The three lowest ³S levels of Li⁺, with the repulsion screened at κ = 0.2

Two electrons move in continuous space around a fixed nucleus of charge 3. In atomic units,
H = p₁²/2 + p₂²/2 − 3/r₁ − 3/r₂ + exp(−0.2r₁₂)/r₁₂.
The ³S sector has L = 0, even parity and antisymmetry in the positions of 1 and 2. Its continuum starts at E∞ = −4.5, the 1s energy of Li²⁺. Enclose its lowest levels E₁ ≤ E₂ ≤ E₃, relative to the binding energies Bₖ = E∞ − Eₖ, taking the bound on E₄ from a homotopy.

Bounds and the final ranges are rounded outwards (lower ends down, upper ends up), but Ritz values along the path to the nearest. Gaps, shortfalls and margins come from the printed numbers, unless stated otherwise.

The start. Dropping exp(−0.2r₁₂)/r₁₂ leaves the hydrogenic H(0), whose lowest ³S levels are at least −5.6250 (1s2s), −5.0000 (1s3s), −4.7813 (1s4s), −4.6800 (1s5s), −4.6250 (1s6s), −4.5919 (1s7s), −4.5704 (1s8s), −4.5556 (1s9s) and −4.5450 (1s10s).

The homotopy. H(t) = H(0) + t × exp(−0.2r₁₂)/r₁₂ increases with t, so a lower bound on a level holds for all later t. Each step picks a t at which level j is still under the known bound ρ on level j + 1, and bounds level j by Temple's inequality, Eⱼ ≥ ⟨H⟩ − σ²/(ρ − ⟨H⟩), for a function of 101 terms with variance σ². It starts from H(0)'s level 5 less a small allowance, and rounds each bound down:
t | known | ⟨H(t)⟩ | σ² | new
1 | E₅ ≥ −4.6251 | −4.65296 | 9.88e-7 | E₄ ≥ −4.653
So the index falls from 5 to 4, and that level's Ritz value at t = 1 is −4.6530.

The lowest Ritz values along the path, in the homotopy's space of 101 terms:
t | E₁ | E₂ | E₃ | E₄
0 | −5.6250 | −5.0000 | −4.7813 | −4.6800
0.25 | −5.5277 | −4.9644 | −4.7662 | −4.6727
0.5 | −5.4358 | −4.9315 | −4.7522 | −4.6657
0.75 | −5.3494 | −4.9012 | −4.7392 | −4.6592
1 | −5.2685 | −4.8733 | −4.7271 | −4.6530

Temple and Lehmann. Take the bound on E₄ as ρ = −4.653. No level lies between E₃ and ρ, so (H − E₃)(H + 4.653) ≥ 0. Any ψ with ⟨H⟩ < −4.653 and variance σ² then gives E₃ ≥ ⟨H⟩ − σ²/(−4.653 − ⟨H⟩). Temple's bound uses the third Rayleigh–Ritz function, and Lehmann's the function that maximizes the right-hand side, among
ψ = P(Ω) exp(−3r₁ − 0.65r₂) + P(Ω − 2) exp(−4.5r₁ − 4.5r₂) − (1 ↔ 2),
where each P(n) is any polynomial of degree n in r₁, r₂, r₁₂ (absent for n < 0). The table gives the Ritz upper bound, that function's variance, the two lower bounds, and the gap from Lehmann to Ritz.
Ω | terms | Ritz | σ² | Temple | Lehmann | gap/B₃ | seconds
1 | 4 | 0.11 | 12.9 | – | – | – | 0.01
2 | 10 | −4.27 | 4.71 | – | – | – | 0.02
3 | 21 | −4.725 | 0.0158 | −4.95 | −4.739 | 0.062 | 0.06
4 | 38 | −4.72704 | 8.00e-4 | −4.738 | −4.72748 | 0.0019 | 0.1
5 | 63 | −4.727097 | 1.72e-5 | −4.72733 | −4.727177 | 3.5e-4 | 0.3
6 | 97 | −4.727098 | 3.95e-6 | −4.727152 | −4.727115 | 7.5e-5 | 0.7
7 | 142 | −4.7270983 | 7.47e-7 | −4.727109 | −4.7271007 | 1.1e-5 | 2
8 | 199 | −4.72709837 | 9.84e-8 | −4.7270997 | −4.72709867 | 1.3e-6 | 3
Up to Ω = 2 the Ritz value exceeds −4.653, so no lower bound is given. At Ω = 3, by the unrounded values, Lehmann gives up about 7.7e-4 in ⟨H⟩ to cut σ² from 0.0158 to 9.79e-4. Interval arithmetic certifies −4.72709867 ≤ E₃ ≤ −4.72709837, and the upper bound gives the scale B₃ ≈ 0.2271.

A certificate of 10 terms:
ψ = (1 − 2.41r₂ − 0.136r₁₂ + 0.875r₂² + 0.0139r₁r₂ − 0.0144r₁r₁₂ + 0.0343r₁₂² − 0.00238r₁₂³ − 0.0128r₂⁴) exp(−3r₁ − 0.65r₂) + (0.503r₂r₁₂) exp(−4.5r₁ − 4.5r₂) − (1 ↔ 2)
has ⟨H⟩ ≈ −4.72683 and σ² ≈ 1.94e-4. Subtracting 1.94e-4/0.07383 gives E₃ ≥ −4.7295, which is 0.011 B₃ short of the upper bound. Refitting without each term in turn, with unrounded coefficients, multiplies the shortfall by 35, 45, 5.1, 50, 1.1, 1.1, 3.4, 2.2, 63, 1.5.

Uncertified moments of three trial functions for E₃, where a cusp is the mean logarithmic slope of ψ at contact:
function | Ritz, Ω = 3 | Lehmann, Ω = 3 | Ritz, Ω = 8
⟨r₁⟩ = ⟨r₂⟩ | 4.780 | 4.699 | 5.039
⟨r₁₂⟩ | 9.081 | 8.919 | 9.596
⟨1/r₁₂⟩ | 0.1531 | 0.1616 | 0.1401
cusp in r₁ (Kato's value: −3) | −3.013 | −3.001 | −3.000

Level 2. The lower bound on E₃, rounded down, now serves as ρ = −4.728, with
ψ = P(Ω) exp(−3r₁ − 0.87r₂) + P(Ω − 2) exp(−4.5r₁ − 4.5r₂) − (1 ↔ 2).
Ω | terms | Ritz | σ² | Temple | Lehmann | gap/B₂ | seconds
1 | 4 | −4.39 | 5.16 | – | – | – | 0.01
2 | 10 | −4.869 | 0.0201 | −5.02 | −4.891 | 0.059 | 0.01
3 | 21 | −4.87333 | 1.71e-4 | −4.8746 | −4.87401 | 0.0018 | 0.05
4 | 38 | −4.873335 | 3.13e-5 | −4.87356 | −4.87346 | 3.3e-4 | 0.07
5 | 63 | −4.8733359 | 1.14e-5 | −4.873415 | −4.873358 | 5.9e-5 | 0.2
6 | 97 | −4.8733360 | 1.99e-6 | −4.873350 | −4.8733406 | 1.2e-5 | 0.5
7 | 142 | −4.87333604 | 2.81e-7 | −4.8733380 | −4.87333657 | 1.4e-6 | 1
Up to Ω = 1 the Ritz value exceeds −4.728, so no lower bound is given. At Ω = 2, by the unrounded values, Lehmann gives up about 0.0017 in ⟨H⟩ to cut σ² from 0.0201 to 0.00319. So −4.87333657 ≤ E₂ ≤ −4.87333604, and the upper bound gives the scale B₂ ≈ 0.3733.

A certificate of 9 terms:
ψ = (1 − 2.23r₂ − 0.166r₁₂ + 0.337r₂² + 0.0417r₁r₂ − 0.0442r₁r₁₂ + 0.0287r₁₂² + 0.12r₂³) exp(−3r₁ − 0.87r₂) + (0.658r₂r₁₂) exp(−4.5r₁ − 4.5r₂) − (1 ↔ 2)
has ⟨H⟩ ≈ −4.87329 and σ² ≈ 3.59e-4. Subtracting 3.59e-4/0.14529 gives E₂ ≥ −4.8758, which is 0.0066 B₂ short of the upper bound. Refitted without each term in turn, the shortfall grows by factors of 4.8, 6.7, 6.2, 1.7, 1.4, 1.4, 4.0, 7.3, 1.7.

What mattered for E₂. With the space at Ω = 6 restricted in one way at a time, the unrounded bounds lie this far from the unrounded Ritz value at Ω = 7, in units of B₂:
restriction | terms | Ritz above | Lehmann below
full space | 97 | 5.0e-8 | 1.2e-5
without exp(−4.5r₁ − 4.5r₂) | 84 | 6.7e-7 | 9.3e-5
no r₁₂ in P | 34 | 8.4e-4 | 0.0061
even powers of r₁₂ in P | 58 | 6.8e-5 | 0.0039
P linear in r₁₂ | 59 | 1.0e-5 | 0.0012
P quadratic in r₁₂ | 76 | 3.3e-7 | 8.3e-5

Level 1. The lower bound on E₂, rounded down, now serves as ρ = −4.874, with
ψ = P(Ω) exp(−3r₁ − 1.7r₂) + P(Ω − 2) exp(−4.5r₁ − 4.5r₂) − (1 ↔ 2).
Ω | terms | Ritz | σ² | Temple | Lehmann | gap/B₁ | seconds
0 | 1 | −4.35 | 12.1 | – | – | – | 0.01
1 | 4 | −5.21 | 0.532 | −6.8 | −5.55 | 0.44 | 0.01
2 | 10 | −5.263 | 0.0554 | −5.41 | −5.277 | 0.018 | 0.02
3 | 21 | −5.26826 | 0.00536 | −5.282 | −5.26872 | 6.0e-4 | 0.07
4 | 38 | −5.268492 | 2.165e-4 | −5.26905 | −5.268509 | 2.2e-5 | 0.1
6 | 97 | −5.26849945 | 3.71e-7 | −5.26850040 | −5.26849976 | 4.0e-7 | 0.9
Up to Ω = 0 the Ritz value exceeds −4.874, so no lower bound is given. At Ω = 2, by the unrounded values, Lehmann gives up about 0.0070 in ⟨H⟩ to cut σ² from 0.0554 to 0.00748. So −5.26849976 ≤ E₁ ≤ −5.26849945, and the upper bound gives the scale B₁ ≈ 0.7685.

A certificate of 8 terms:
ψ = (r₂ + 0.99r₁ − 0.3r₁₂ − 2r₂² + r₁² − 0.31r₁r₁₂ − 0.28r₁²r₂ − 0.068r₂⁴) exp(−3r₁ − 1.7r₂) − (1 ↔ 2)
has ⟨H⟩ ≈ −5.26709 and σ² ≈ 0.00185. Subtracting 0.00185/0.39309 gives E₁ ≥ −5.2718, which is 0.0043 B₁ short of the upper bound. Refitted without each term in turn, the shortfall grows by factors of 2.6, 2.6, 8.2, 16, 2.4, 2.8, 1.5, 2.8.

Where the slack in E₁ is. By quadrature, each range of the larger distance holds these shares of the Ritz function's probability and variance:
max(r₁, r₂) | probability at Ω = 4 | σ² at Ω = 2 | σ² at Ω = 4
below 0.2 | < 0.1% | 7.6% | 31.4%
0.2 to 0.6 | 0.1% | 38.7% | 33.3%
0.6 to 3 | 75.2% | 45.1% | 22.1%
3 to 6 | 24.5% | 8.5% | 10.9%
above 6 | 0.2% | 0.1% | 2.3%

What the starting level buys:
start at t = 0 | steps in t | E₄ ≥ | margin over E₃'s upper bound, in B₃
E₄ ≥ −4.68 | none | −4.68 | 0.21
E₅ ≥ −4.6251 | 1 | −4.653 | 0.33
E₆ ≥ −4.5919 | 1, 1 | −4.653 | 0.33
E₇ ≥ −4.5704 | 1, 1, 1 | −4.653 | 0.33
E₈ ≥ −4.5556 | 1, 1, 1, 1 | −4.653 | 0.33
E₉ ≥ −4.545 | 1, 1, 1, 1, 1 | −4.653 | 0.33

What follows. One unit of energy is about 27.211 eV, and the approximate values come from the lower ends. The last 2 columns show how far each lower bound falls short of the best upper one, divided by that level's scale.
k | Bₖ | ≈ Bₖ in eV | H(0) | Lehmann
1 | 0.76849945 to 0.76849976 | 20.9 | 0.46 | 4.0e-7
2 | 0.37333604 to 0.37333657 | 10.2 | 0.34 | 1.4e-6
3 | 0.22709837 to 0.22709867 | 6.18 | 0.24 | 1.3e-6
The fourth ³S level is bound by at most 0.16.